Building the Kantorovich potential of three electrons on 11 sites of a square lattice

A finite lattice model has three electrons, at most one per site. The sites are A (3,0), B (0,1), C (1,1), D (2,1), E (3,1), F (0,2), G (1,2), H (4,2), J (1,3), K (3,3), L (4,3):

        A
  B C D E
  F G     H
    J   K L

The Coulomb pair energy 36/r is rounded to w = 36, 25, 18, 16, 13, 12, 11, 10, 9, 9, 8 at squared distances r² = 1, 2, 4, 5, 8, 9, 10, 13, 16, 17, 20. The mean occupations are ρ = A 0.3, B 0.1, C 0.1, D 0.3, E 0.7, F 0.1, G 0.1, H 0.6, J 0.1, K 0.3, L 0.3. A plan is a mixture of configurations (lists of occupied sites) with these means, and V is the least mean repulsion of any plan. No quantum state with these occupations has less.

The pair energies are
   B  C  D  E  F  G  H  J  K  L
A 11 16 25 36 10 13 16 10 12 11
B    36 18 12 36 25  9 16 10  8
C       36 18 25 36 11 18 13 10
D          36 16 25 16 16 16 13
E             11 16 25 13 18 16
F                36  9 25 11  9
G                   12 36 16 11
H                      11 25 36
J                         18 12
K                            36

Given any potential u on the sites, call a configuration's repulsion minus its sum of u its net energy. If c is the lowest of the 165 net energies, averaging gives V ≥ c + Σ u_i ρ_i. Start from the Hartree potential Σ_{j≠i} w_ij ρ_j, rounded: u = A 55, B 39, C 53, D 62, E 54, F 39, G 51, H 51, J 42, K 54, L 56. The lowest are ACL, AGL, with c = 37 − 55 − 53 − 56 = −127, so V ≥ −127 + 158.9 = 31.9.

If every lowest configuration has at most k electrons in a set S, but ρ(S) > k, raising u on S by δ gains δ(ρ(S) − k), until a fuller configuration ties. Each step scans many sets for an S with a large gain. It lists the configurations that are lowest, then one that ties with them soonest and its present net energy. A site written twice counts double, and is raised by 2δ.
1. S = BEFHJK has ρ = 1.9 but gets none from ACL, AGL. ABK has 2 there, at 33 − 55 − 39 − 54 = −115, so δ = 12/2 = 6. Now u = (55, 45, 53, 62, 60, 45, 51, 57, 48, 60, 56), c = −127, V ≥ 43.3.
2. S = ADEH has ρ = 1.9 but gets 1 from ABK, ACK, ACL, AFK, AGL. ADK has 2 there, at 53 − 55 − 62 − 60 = −124, so δ = 3. Now u = (58, 45, 53, 65, 63, 45, 51, 60, 48, 60, 56), c = −130, V ≥ 46.
3. S = EH has ρ = 1.3 but gets at most 1 from ABK, ACK, ACL, ADK, ADL, AFK, AGL, DHJ. EFH has 2 there, at 45 − 63 − 45 − 60 = −123, so δ = 7. Now u = (58, 45, 53, 65, 70, 45, 51, 67, 48, 60, 56), c = −137, V ≥ 48.1.
4. S = ADEKL has ρ = 1.9 but gets 1 from DHJ, EFH. BEK has 2 there, at 40 − 45 − 70 − 60 = −135, so δ = 2. Now u = (60, 45, 53, 67, 72, 45, 51, 67, 48, 62, 58), c = −139, V ≥ 49.9.
5. S = ADE has ρ = 1.3 but gets 1 from BEK, BEL, CEL, DHJ, DHK, EFH, EFK, EFL. ADH has 2 there, at 57 − 60 − 67 − 67 = −137, so δ = 2. Now u = (62, 45, 53, 69, 74, 45, 51, 67, 48, 62, 58), c = −141, V ≥ 50.5.
6. S = AEHKL has ρ = 2.2 but gets at most 2 from ADH, BEK, BEL, CEL, DHJ, DHK, EFH, EFK, EFL. AHK has 3 there, at 53 − 62 − 67 − 62 = −138, so δ = 3. Now u = (65, 45, 53, 69, 77, 45, 51, 70, 48, 65, 61), c = −147, V ≥ 51.1.
7. S = GJ has ρ = 0.2 but gets none from ADH, AHK, BEK, BEL, CEL, DHK, EFH, EFK, EFL. AHJ has 1 there, at 37 − 65 − 70 − 48 = −146, so δ = 1. Now u = (65, 45, 53, 69, 77, 45, 52, 70, 49, 65, 61), c = −147, V ≥ 51.3.
8. S = ADEEHKL has ρ = 3.2 but gets at most 3 from ADH, AHJ, AHK, BEK, BEL, CEL, DHK, EFH, EFK, EFL, EGL, EHJ. EHK has 4 there, at 68 − 77 − 70 − 65 = −144, so δ = 3. Now u = (68, 45, 53, 72, 83, 45, 52, 73, 49, 68, 64), c = −156, V ≥ 51.9.

The lowest configurations can now be mixed into ρ, and such a plan attains the bound:
probability | configuration | repulsion | sum of u
0.3 | ADH | 25 + 16 + 16 = 57 | 213
0.2 | EHK | 25 + 18 + 25 = 68 | 224
0.1 | BEL | 12 + 8 + 16 = 36 | 192
0.1 | CEL | 18 + 10 + 16 = 44 | 200
0.1 | EFK | 11 + 18 + 11 = 40 | 196
0.1 | EGL | 16 + 16 + 11 = 43 | 199
0.1 | EHJ | 25 + 13 + 11 = 49 | 205
Hence V = 0.3·57 + 0.2·68 + 0.1·36 + 0.1·44 + 0.1·40 + 0.1·43 + 0.1·49 = 51.9, which is 27.35 below the mean field, Σ_{i<j} w_ij ρ_i ρ_j = 79.25. Relative to that 27.35, the gap was 73% initially, 22% after step 2, 7.3% after step 4, 2.9% after step 6 and 2.2% after step 7.